Weighted clusters for the mixed-spin (1, 1/2) Heisenberg model on the two-sublattice sodalite net

Spins 1 (A sites) and 1/2 (B sites) sit on the infinite sodalite net (the edges of packed truncated octahedra). Its 3D cell has twelve sites (A1 to A6, B1 to B6), and B2(0,−1,0) is B2 shifted by (0,−1,0) cells. Each cell's 24 bonds are equivalent, with J = 1: A1–B1, A1–B2, A1–B3, A1–B6, A2–B1, A2–B2(0,−1,0), A2–B3, A2–B6(0,−1,0), A3–B1, A3–B3(−1,0,0), A3–B4, A3–B5(0,−1,0), A4–B2(−1,0,−1), A4–B4, A4–B5, A4–B6(−1,0,0), A5–B1(0,0,−1), A5–B3(−1,0,−1), A5–B4, A5–B5(0,−1,0), A6–B2(0,0,−1), A6–B4, A6–B5, A6–B6.
H = Σ J Sᵢ·Sⱼ counts each bond once, with ħ = 1. Bound the ground-state energy per site, e.

Bounds are rounded outwards (lower ones down, upper ones up), and a tiny safety margin can shift even round values. Unless stated otherwise, gaps and percentages come from the printed numbers.

Let c be the mean of ⟨S·S⟩ over the bonds. Then e = 2c. Adding angular momenta shows 4c ≥ −5/2 on a four-arm star (B1, A1, A2, A3, A5(0,0,1)). Multiplying by 0.5 gives e ≥ −1.2500.

Any state bounds e from above. These repeat a unit along the given cell vectors, perhaps with commuting or disjoint gates on top, so that interval arithmetic can evaluate them on the infinite lattice.
optimized unit | repeated by | e ≤
twelve unentangled spins | (1,0,0) (0,1,0) (0,0,1) | −1 + 10⁻⁶
twelve spins with 24 commuting gates exp(−iθSᶻSᶻ), one a bond, in local axes | (1,0,0) (0,1,0) (0,0,1) | −1.1799
two 12-site clusters | (1,1,0) (1,0,1) (0,1,1) | −1.1249
two 12-site clusters joined by two 4-site, four 3-site and one 2-site gate | (1,0,0) (0,1,1) (0,1,−1) | −1.1764

For Anderson's cluster bound, spread one cell's total coupling, 24 for c, over the matching terms in a cluster, to make an operator W. Averaged over its symmetry copies, ⟨W⟩ = 12e in the ground state, so e ≥ λ/12 for its lowest eigenvalue λ. The weights can be tuned, and other terms added with weights that cancel over equivalent places, since neither changes that average. These are six of 43 clusters tried with tuned weights, each the best trade-off of bound and simplicity in its size range, except V, picked as a weaker contrast:
I, B1 with two of its four neighbours: B1, A3, A5(0,0,1)
II, B1 with its four neighbours: B1, A1, A2, A3, A5(0,0,1)
III, B1 with its four neighbours and two further sites: B1, A1, A2, A3, A5(0,0,1), B3, B3(−1,0,0)
IV, a square with four of its eight neighbours and two further sites: A1, B1, A2, B3, A3, A3(1,0,0), A5(0,0,1), A5(1,0,1), B1(1,0,0), B3(−1,0,0)
V, A1 with its four neighbours and six further sites: A1, B1, B2, B3, B6, A2, A2(0,1,0), B1(0,1,0), B2(0,−1,0), B3(0,1,0), B6(0,−1,0)
VI, a square with its eight neighbours: A1, B1, A2, B3, A3, A3(1,0,0), A5(0,0,1), A5(1,0,1), B2, B6, B2(0,−1,0), B6(0,−1,0)

The table has certified lower bounds on e, with the number of free weights in brackets. The gap is from a row's best bound to the best trial state's energy, relative to that energy's magnitude, 1.1799.
cluster | sites | bonds | equal weights | tuned weights | added pair terms | added four-site terms | gap | seconds
I | 3 | 2 | −1.5001 | none free | none free | not run | 27% | <0.1
II | 5 | 4 | −1.2501 | none free | none free | none free | 5.9% | <0.1
III | 7 | 8 | −1.3545 | −1.2501 (1) | none free | none free | 5.9% | 0.1
IV | 10 | 12 | −1.3147 | −1.2432 (2) | −1.2378 (6) | −1.2376 (24) | 4.9% | 1
V | 11 | 12 | −1.4391 | −1.4177 (2) | −1.4175 (5) | −1.4172 (35) | 20% | 0.9
VI | 12 | 12 | −1.3448 | −1.2416 (2) | −1.2380 (5) | not run | 4.9% | 3
On IV, tuned weights close 53% of the gap from −1.3147, added pair terms 4.0% and added four-site terms 0.15%. The 10 sites of IV beat the 11 of V by 0.1796.

Number the sites of IV from 1 to 10. Each row's terms share its weight evenly.
for | terms | equal weight | mean in a ground state of that W | tuned weight
c | 1–2, 1–4, 2–3, 3–4 | 8 | −0.608 | 12.2
c | 2–5, 2–7, 4–6, 4–8 | 8 | −0.617 | 11.6
c | 5–10, 6–9, 7–10, 8–9 | 8 | −0.747 | 0.2
Equal weights let c be −0.747 on 5–10 but −0.608 on the equivalent 1–2. Tuning gives these two terms the weights 0.050 and 3.1, and both means become −0.622 in a mixture of the tuned W's lowest states. For total Sᶻ = 2, 3, 4, 5, 6, W's lowest levels are −14.9174, −14.9174, −14.9174, −14.8167, −14.6997, and no other sector goes below the least of them. With these rounded weights, interval Cholesky factorization proves W ≥ −14.9175, so e ≥ −1.2432.

That optimum still tells apart operators that the lattice makes equivalent. Added terms equalize the sets (a) and (b) in turn, each the best of up to four tried, using two of the four further free weights.
set | added terms | mean just before its turn | weight
(a) | S·S on 1–9, 1–10, 3–9, 3–10 | −0.556 | −1.3
(a) | S·S on 2–6, 2–8, 4–5, 4–7 | −0.403 | 1.3
(b) | S·S on 2–4 | 0.212 | 2.7
(b) | S·S on 2–10, 4–9 | 0.208 | −2.7
The three earlier weights are now 12.8, 11, 0.2. With this rounding, W ≥ −14.8558, so e ≥ −1.2380, a gain of 0.0052. With unrounded weights, the two steps bring 92% and 8% of the gain. The table's −1.2378 comes from a separate certificate, with all six free weights tuned to seven decimals.

The best lower bound is the table's entry for IV with added four-site terms, whose certificate isn't printed. So −1.2376 ≤ e ≤ −1.1799, which is 0.1799 to 0.2376 below the unentangled state's −1. Quantum Monte Carlo on 768 sites at temperature 1/20 gives an uncertified −1.2005 ± 0.0002, 64% of the way from the lower bound to the upper.